Vibrational levels v = 0 to 3 of ³¹P¹H⁻

The ²Π state of ³¹P¹H⁻, not rotating and with electron spin ignored, is modelled in cm⁻¹ on the whole line by

H = −49.91 d²/dx² + V, V = 25050y² − 300y³ + 1100y⁴ + 700y⁵ + 500y⁶, y = 1 − e⁻ˣ < 1.

Here x = 1.7(r − 1.44) for a bond length r in Å, and the reduced mass 0.97607 u gives the kinetic coefficient K = 49.91. V was fitted to CCSD(T)/def2-TZVPPD energies from 1.16 to 2.02 Å (rms error 2 cm⁻¹ about its unrounded minimum) and made to keep a single well outside that range; the rounded numbers define H.

Enclose the eigenvalues E₀ < … < E₃. Could a single Morse curve have these 4 levels? All claims are about this model, not about experiment.

Bounds, including derived ones and any figure marked "at least", are rounded outwards (lower ones down, upper ones up). Unless stated otherwise, widths and differences come from the printed numbers.

A lower bound on E₃ from a trial function needs one on E₄ first. The Morse curve M = 25600y² − 78 lies under V, since V − M ≈ 78 − 550y² − 300y³ + 1100y⁴ + 700y⁵ + 500y⁶ is never negative for y ≤ 1 (Sturm's theorem). Its levels, 2260.704(v + ½) − 49.91(v + ½)² − 78, are lower bounds by the min–max principle: E₀ ≥ 1039.8, E₁ ≥ 3200.7, E₂ ≥ 5261.8, E₃ ≥ 7223.0 and E₄ ≥ 9084.4.

As trial functions take φ_v = exp(−(22.056 − v)x − 22.57e⁻ˣ) L_v^(44.112 − 2v)(45.14e⁻ˣ), with L a Laguerre polynomial. They are the eigenfunctions of a Morse curve close to 25424(y − 0.00062)², and their mean energies ε and variances σ² are rational. Kato's inequalities, ε − σ²/(β − ε) ≤ E_v ≤ ε + σ²/(ε − α) for E_(v−1) ≤ α < ε < β ≤ E_(v+1), pass each level's best bound so far to its neighbour. Going down, the first step is 7253.9371 − 374.47/(9084.4 − 7253.9371) for E₃. Going up from E₀ ≤ 1107.186, the first step is 3249.0840 + 87.98/2141.898 for E₁.

v | ε | σ² | lower | upper
0 | 1107.1856 | 59.49 | 1107.157 | 1107.186
1 | 3249.0840 | 87.98 | 3249.041 | 3249.126
2 | 5297.6814 | 179.9 | 5297.589 | 5297.770
3 | 7253.9371 | 374.47 | 7253.732 | 7254.129

Lehmann's method uses all functions at once: if (H − λ)(H − 9084.4) is negative on a j-dimensional space, at least j levels lie between λ and 9084.4, and as at most 4 lie below that, E_(4−j) > λ. Take exp(−(19.056 + k)x − 22.57e⁻ˣ) for k = 0, …, N − 1, which span φ₀ to φ₃ at N = 4. With Ritz values from above, the widths, in parts per million of the fundamental (2142 cm⁻¹), are as follows. The first row is the table above, and the others are taken before rounding. Only the first row's time includes optimizing the exponents.

functions | E₀ | E₁ | E₂ | E₃ | time
one each | 14 | 40 | 85 | 190 | 500 ms
N = 4 | 0.47 | 4.8 | 16 | 86 | 6 ms
N = 8 | <0.001 | 0.0015 | 0.010 | 15 | 9 ms
N = 12 | <0.001 | <0.001 | <0.001 | 0.037 | 10 ms

Combining the same 4 functions divides the width by 30 for E₀, and by 2.2 for E₃. To these digits no ε falls below its level, though only that of φ₀ is an upper bound in general. The best of these enclosures for ³¹P¹H⁻, rounded outwards, are:

v | E_v | E_v − 2E_(v−1) + E_(v−2)
0 | [1107.1733, 1107.1734] | –
1 | [3249.0686, 3249.0687] | –
2 | [5297.6781, 5297.6782] | [−93.2860, −93.2856]
3 | [7253.8931, 7253.8933] | [−92.3947, −92.3942]

A Morse spectrum has equal second differences, so these levels are not one. Extrapolating it from the lowest three gives 3E₂ − 3E₁ + E₀ for v = 3. That lies in [7253.0015, 7253.0022], and is too low by at least 0.89 cm⁻¹.

Gaps and ratios use the printed bounds unless stated. Intermediate decimals and uncertified values are each rounded from full precision.